Boundary terms in a cluster bound for the spinless model with two repulsions on the checkerboard lattice at n = 1/2

Spinless fermions move on an infinite two-dimensional lattice with sites A and B in each cell. Each cell's bonds, with the far end's cell offset in brackets, are of three types:
  α (sides): A–B, A–B(1,0), B–A(0,1), A–B(1,−1), with t = 1, V = 2
  β (diagonals): A–A(1,0), B–B(0,1), with t = 0.5, V = 1
  γ (farther pairs): B–B(1,0), A–A(0,1), with t = 0, V = 1
Each site has eight bonds.

  H = Σ_bonds [−t T_ij + V q_i q_j],

with T_ij = c†_i c_j + h.c. and q_i = n_i − ½. There are n = 1/2 fermions per site, or 1 per cell, and e is the ground-state energy per site.

Take the cluster A01 B01 A02 B10 A11 B11 A12 B12 B21, with sites numbered 1 to 9 in that order. Sites are named by position, so B10 is site B of cell (1,0). Which equalities between the means of equivalent operators raise its lower bound on e most, once the weights of H's own terms are optimized?

Bounds are rounded outwards (lower ones down, upper ones up). Gaps and percentages come from the printed numbers.

Averaging a ground state over the lattice's symmetries keeps its energy and gives equivalent terms equal means. All sites are equivalent. So if a cluster operator h has the same total coefficient, for each type of term, as one cell of H − μ Σ q_i, then 2e = ⟨h⟩, which is at least the lowest level λ of h over all sectors of particle number. Each bound has its own best μ, and a cluster's means refer to a mixture of the lowest states of h with the right density. The cluster has the bonds α 12 14 16 23 36 38 45 56 59 67 78 79, β 15 37 46 68, γ 13 26 57 69. Equal weights give
  h = −(1/3)(T_12 + T_14 + T_16 + T_23 + T_36 + T_38 + T_45 + T_56 + T_59 + T_67 + T_78 + T_79) − 0.25(T_15 + T_37 + T_46 + T_68) + (2/3)(q_1 q_2 + q_1 q_4 + q_1 q_6 + q_2 q_3 + q_3 q_6 + q_3 q_8 + q_4 q_5 + q_5 q_6 + q_5 q_9 + q_6 q_7 + q_7 q_8 + q_7 q_9) + 0.5(q_1 q_3 + q_1 q_5 + q_2 q_6 + q_3 q_7 + q_4 q_6 + q_5 q_7 + q_6 q_8 + q_6 q_9) − μ[(2/9)(q_1 + q_2 + q_3 + q_4 + q_5 + q_6 + q_7 + q_8 + q_9)],
and e ≥ −1.37575 at μ ≈ 0.83. The largest sector has 126 states. Some of the means that should agree are (uncertified)
  T_12 0.589, T_14 0.511, T_16 0.242;
  q_1 q_2 −0.102, q_1 q_4 −0.080, q_1 q_6 −0.025;
  T_15 0.106, T_46 0.503;
  q_1 q_5 −0.010, q_4 q_6 −0.060;
  q_1 q_3 0.004, q_2 q_6 −0.041;
  q_1 0.005, q_2 0.154, q_4 −0.105, q_6 −0.117.
The optimized weights, at μ = 0.49, round to
  h = −0.64(T_12 + T_23 + T_59 + T_79)/4 − 1.14(T_14 + T_38 + T_45 + T_78)/4 − 2.22(T_16 + T_36 + T_56 + T_67)/4 − 0.46(T_15 + T_37)/2 − 0.54(T_46 + T_68)/2 + 1.25(q_1 q_2 + q_2 q_3 + q_5 q_9 + q_7 q_9)/4 + 1.06(q_1 q_4 + q_3 q_8 + q_4 q_5 + q_7 q_8)/4 + 5.69(q_1 q_6 + q_3 q_6 + q_5 q_6 + q_6 q_7)/4 + 0.7(q_1 q_5 + q_3 q_7)/2 + 1.3(q_4 q_6 + q_6 q_8)/2 + 0.77(q_1 q_3 + q_5 q_7)/2 + 1.23(q_2 q_6 + q_6 q_9)/2 − 0.48(q_1 + q_3 + q_5 + q_7)/4 + 0.13(q_2 + q_9)/2 − 0.27(q_4 + q_8)/2 − 0.36 q_6.
With 0, 1, 2, … fermions the lowest levels are about 3.49, −1.43, −2.22, −2.415, −2.452, −2.452, −2.31, −2.08, −1.65, 2.51. The proved minimum gives e ≥ −2.45235/2 ≥ −1.22618. A separate certificate, not shown, has less rounded coefficients, and its own minimum over all particle numbers gives −1.22496.

Upper bounds come from trial states. Uncorrelated sites, filled at random, have energy 0. A Hartree–Fock state (densities that differ by up to 0.31 on equivalent sites) gives e ≤ −1.05612. Separate strips holding 17/20 of the bonds, in matrix-product states of bond dimension 50, give e ≤ −1.01821. A gap is the distance from a lower bound to −1.05612, relative to the energy 1.05612 gained over the uncorrelated sites.

If operators F and G are equivalent in the lattice, a multiple of F − G may be added to h, and the best one forces ⟨F⟩ = ⟨G⟩. Below, operators are averaged over the permutations generated by (1 3)(4 8)(5 7) and (1 5)(2 9)(3 7). For the five types of operator whose means disagree most, among simple ones on up to three orbitals, imposing just the most violated relation gives
  T_26 − T_13, with mean 0.052: e ≥ −1.22462;
  q_1 q_7 − q_2 q_4, with mean 0.027: e ≥ −1.22323;
  q_2 T_13 − q_6 T_13, with mean 0.025: e ≥ −1.22298;
  q_2 T_14 − q_4 T_12, with mean 0.023: e ≥ −1.22398;
  q_1 T_45 − q_1 T_56, with mean 0.021: e ≥ −1.22385.
Each step below makes such trials and keeps the best, reoptimizing all coefficients. An arrow is a translation, and ~ another symmetry.
step | F | G | their sites | ⟨F⟩, ⟨G⟩ before | both after | lower bound | its rise as a share of the starting gap
1 | q_2 T_13 | q_6 T_13 | B01 A01 A02 ~ B11 A01 A02 | −0.048, −0.073 | −0.067 | −1.22298 | 1.2%
2 | q_1 q_7 | q_2 q_4 | A01 A12 ~ B01 B10 | 0.033, 0.004 | 0.029 | −1.22141 | 0.9%
3 | q_4 T_15 | q_6 T_15 | B10 A01 A11 ~ B11 A01 A11 | −0.042, −0.063 | −0.057 | −1.21954 | 1.1%
4 | q_1 T_45 | q_1 T_56 | A01 B10 A11 ~ A01 A11 B11 | −0.004, −0.027 | −0.016 | −1.21834 | 0.7%
5 | q_1 T_23 | q_6 T_12 | A01 B01 A02 ~ B11 A01 B01 | 0.021, −0.004 | 0.006 | −1.21762 | 0.4%
6 | q_1 T_26 | q_2 T_13 | A01 B01 B11 ~ B01 A01 A02 | −0.059, −0.069 | −0.065 | −1.21688 | 0.4%
7 | q_1 T_46 | q_4 T_15 | A01 B10 B11 ~ B10 A01 A11 | −0.052, −0.064 | −0.059 | −1.21566 | 0.7%
8 | q_1 T_49 | q_4 T_17 | A01 B10 B21 ~ B10 A01 A12 | 0.044, 0.028 | 0.036 | −1.21522 | 0.3%
9 | q_2 T_14 | q_1 T_67 | B01 A01 B10 ~ A01 B11 A12 | 0.025, 0.013 | 0.016 | −1.21505 | 0.1%

At step 3 the largest mismatch, 0.040 between T_26 and T_13, would have gained 0.00020, against 0.00187 for the one kept.

Optimizing the weights of H's terms imposes 10 relations and gives −1.22496. Whole families add to that:
family | more relations | lower bound | share of that gap closed
+ q_k T_ij | 28 | −1.21162 | 7.9%
+ q_i q_j | 2 | −1.22322 | 1.0%
+ q_k q_i q_j | 10 | −1.22350 | 0.9%
+ T_ij | 3 | −1.22437 | 0.3%
+ the families on up to two orbitals together | 5 | −1.22250 | 1.5%
+ the families on up to three orbitals together | 43 | −1.21008 | 8.8%
The single families' largest mismatches at the optimized weights are q_2 T_13 −0.048 against q_6 T_13 −0.073; q_1 q_7 0.036 against q_2 q_4 0.009; q_1 q_5 q_6 0.006 against q_1 q_4 q_5 −0.004; T_26 −0.022 against T_13 −0.074.
The last row took 1 s from a warm start, and the nine chosen relations reach 67% of its gain over their starting point.

The gap 0.15396 of the best bound splits among the terms of H by the difference of their uncertified means:
term | coefficient per site | mean in the bound | in the best trial state | part of the gap
T_ij on α bonds | −2 | 0.43546 | 0.37977 | 0.1114
q_i q_j on α bonds | 4 | −0.08308 | −0.05959 | 0.0940
T_ij on β bonds | −0.5 | 0.08558 | 0.16893 | −0.0417
q_i q_j on β bonds | 1 | 0.01625 | 0.01312 | −0.0031
q_i q_j on γ bonds | 1 | 0.01968 | 0.01312 | −0.0066

Result: −1.21008 ≤ e ≤ −1.05612, a gap of 15%. The lower bound comes from adding the families on up to three orbitals together, by a separate certificate that is not shown.